Weighted clusters for the spin-1/2 Heisenberg model on the J₁–J₂ square lattice, J = (1, 0.3)

Spins 1/2 sit on the infinite J₁–J₂ square lattice. Its 2D cell has one site (A), and A(1,0) is A shifted by (1,0) cells. Each cell's four bonds form two symmetry classes:
class 1, J₁ = 1: A–A(1,0), A–A(0,1) (first neighbours, making a connected net)
class 2, J₂ = 0.3: A–A(1,1), A–A(1,−1) (second neighbours, making separate nets)
H = Σ J Sᵢ·Sⱼ counts each bond once, with ħ = 1. Bound the ground-state energy per site, e.

Bounds are rounded outwards (lower ones down, upper ones up), and a tiny safety margin can shift even round values. Unless stated otherwise, gaps and percentages come from the printed numbers.

Let c₁, c₂ be the means of ⟨S·S⟩ over each class. Then e = 2c₁ + 0.6 c₂. Adding angular momenta shows 4c₁ ≥ −3/2 on a four-arm star (A, A(1,0), A(−1,0), A(0,1), A(0,−1)) and 2c₁ + c₂ ≥ −3/4 on a triangle (A, A(1,0), A(0,−1)). Multiplying by 0.2 and 0.6 and summing gives e ≥ −0.7500.

Any state bounds e from above. These repeat a unit along the given cell vectors, perhaps with commuting or disjoint gates on top, so that interval arithmetic can evaluate them on the infinite lattice.
optimized unit | repeated by | e ≤
two unentangled spins | (1,1) (1,−1) | −0.35 + 10⁻⁶
two spins with 8 commuting gates exp(−iθSᶻSᶻ), one a bond, in local axes | (1,1) (1,−1) | −0.5131
one 16-site cluster | (4,0) (0,4) | −0.5155
one 16-site cluster joined by three 4-site gates | (4,0) (0,4) | −0.5473

For Anderson's cluster bound, spread one cell's total couplings, 2 for c₁ and 0.6 for c₂, over the matching terms in a cluster, to make an operator W. Averaged over its symmetry copies, ⟨W⟩ = e in the ground state, so e ≥ λ for its lowest eigenvalue λ. The weights can be tuned, and other terms added with weights that cancel over equivalent places, since neither changes that average. These are six of 50 clusters tried with tuned weights, each the best trade-off of bound and simplicity in its size range, except IV, picked as a weaker contrast:
I, A with four of its eight neighbours: A, A(1,0), A(−1,0), A(0,1), A(0,−1)
II, a class-2 bond with six of its twelve neighbours: A, A(1,1), A(1,0), A(0,1), A(−1,0), A(0,−1), A(2,1), A(1,2)
III, A with its eight neighbours and two further sites: A, A(−1,0), A(1,0), A(0,1), A(0,−1), A(−1,1), A(−1,−1), A(1,1), A(1,−1), A(0,2), A(0,−2)
IV, a class-2 square with eight of its 17 neighbours: A, A(1,1), A(2,0), A(1,−1), A(0,1), A(0,−1), A(2,1), A(2,−1), A(−1,0), A(3,0), A(1,2), A(1,−2)
V, A with its eight neighbours and four further sites: A, A(1,0), A(−1,0), A(0,1), A(0,−1), A(1,1), A(1,−1), A(−1,1), A(−1,−1), A(2,0), A(−2,0), A(0,2), A(0,−2)
VI, a class-1 bond with its ten neighbours and four further sites: A, A(1,0), A(−1,0), A(2,0), A(0,1), A(0,−1), A(1,1), A(1,−1), A(−1,1), A(−1,−1), A(2,1), A(2,−1), A(0,2), A(0,−2), A(1,2), A(1,−2)

The table has certified lower bounds on e, with the number of free weights in brackets. The gap is from a row's best bound to the best trial state's energy, relative to that energy's magnitude, 0.5473.
cluster | sites | bonds by class | equal weights | tuned weights | added pair terms | added four-site terms | gap | seconds
I | 5 | 4+4 | −0.6501 | none free | none free | none free | 19% | <0.1
II | 8 | 8+8 | −0.6095 | −0.5974 (4) | none free | −0.5967 (9) | 9.0% | 0.3
III | 11 | 14+12 | −0.6286 | −0.5871 (6) | −0.5777 (12) | −0.5740 (115) | 4.9% | 12
IV | 12 | 12+12 | −0.6882 | −0.6747 (2) | −0.6502 (5) | −0.6413 (23) | 17% | 0.8
V | 13 | 16+16 | −0.5954 | −0.5794 (4) | −0.5739 (8) | −0.5720 (85) | 4.5% | 12
VI | 16 | 23+20 | −0.6560 | −0.5791 (11) | −0.5732 (27) | not run | 4.7% | 29
On V, tuned weights close 33% of the gap from −0.5954, added pair terms 11% and added four-site terms 4.0%. The 11 sites of III beat the 12 of IV by 0.0673.

Number the sites of V from 1 to 13. Each row's terms share its weight evenly.
for | terms | equal weight | mean in a ground state of that W | tuned weight
c₁ | 1–2, 1–3, 1–4, 1–5 | 0.5 | −0.299 | 1.01
c₁ | 2–6, 2–7, 3–8, 3–9, 4–6, 4–8, 5–7, 5–9 | 1 | −0.359 | 0.65
c₁ | 2–10, 3–11, 4–12, 5–13 | 0.5 | −0.418 | 0.34
c₂ | 1–6, 1–7, 1–8, 1–9 | 0.15 | 0.221 | 0.19
c₂ | 2–4, 2–5, 3–4, 3–5 | 0.15 | 0.148 | 0.2
c₂ | 6–10, 6–12, 7–10, 7–13, 8–11, 8–12, 9–11, 9–13 | 0.3 | 0.224 | 0.21
Equal weights let c₁ be −0.418 on 2–10 but −0.299 on the equivalent 1–2. Tuning gives these two terms the weights 0.085 and 0.25, and both means become −0.345 in a mixture of the tuned W's lowest states. For total Sᶻ = 1/2, 3/2, 5/2, 7/2, 9/2, W's lowest levels are −0.5797, −0.5797, −0.5797, −0.4371, −0.2677, and no other sector goes below the least of them. With these rounded weights, interval Cholesky factorization proves W ≥ −0.5797, so e ≥ −0.5797. The table's −0.5794 comes from a separate certificate, with the weights tuned to seven decimals.

That optimum still tells apart operators that the lattice makes equivalent. Added terms equalize the sets (a) and (b) in turn, each the best of up to four tried, using three of the four further free weights.
set | added terms | mean just before its turn | weight
(a) | S·S on 1–10, 1–11, 1–12, 1–13 | 0.156 | −0.092
(a) | S·S on 2–3, 4–5 | 0.169 | −0.011
(a) | S·S on 6–7, 6–8, 7–9, 8–9 | 0.219 | 0.103
(b) | S·S on 6–9, 7–8 | 0.142 | −0.021
(b) | S·S on 10–12, 10–13, 11–12, 11–13 | 0.206 | 0.021
The six earlier weights are now 0.969, 0.709, 0.322, 0.198, 0.178, 0.224. With this rounding, W ≥ −0.5740, so e ≥ −0.5740, a gain of 0.0057. With unrounded weights, the two steps bring 89% and 11% of the gain. The table's −0.5739 comes from a separate certificate, with all eight free weights tuned to seven decimals.

The best lower bound is the table's entry for V with added four-site terms, whose certificate isn't printed. So −0.5720 ≤ e ≤ −0.5473, which is 0.1973 to 0.2220 below the unentangled state's −0.35. Diagonalizing 18 sites with periods (3,3) (3,−3) gives an uncertified −0.5709.
uncertified mean | optimum of cluster V | best trial state | difference × coefficient in e
c₁ | −0.3418 | −0.3269 | 0.0298
c₂ | 0.1860 | 0.1774 | −0.0052
The last column adds up to 0.0246, which differs from cluster V's gap of 0.0247 owing to rounding.

Retuning cluster V, without added terms, at other values of J₂ gives these bounds, beside its uncertified means:
J₂ | e ≥ | c₁ | c₂
−0.3 | −0.8337 | −0.35 | 0.23
−0.1 | −0.7444 | −0.35 | 0.22
0.1 | −0.6587 | −0.35 | 0.21
0.5 | −0.5302 | −0.27 | 0.01
0.7 | −0.5860 | −0.09 | −0.28
1.1 | −0.8520 | −0.04 | −0.35
Used as a trial state at another J₂, the original ground state has energy e + (2c₂)(J₂ − 0.3), which can't be below that row's bound. Since e ≤ −0.5473, J₂ = 0.5 gives c₂ ≥ (−0.5302 + 0.5473)/0.4 ≥ 0.042 and J₂ = −0.3 gives c₂ ≤ (−0.8337 + 0.5473)/(−1.2) ≤ 0.239.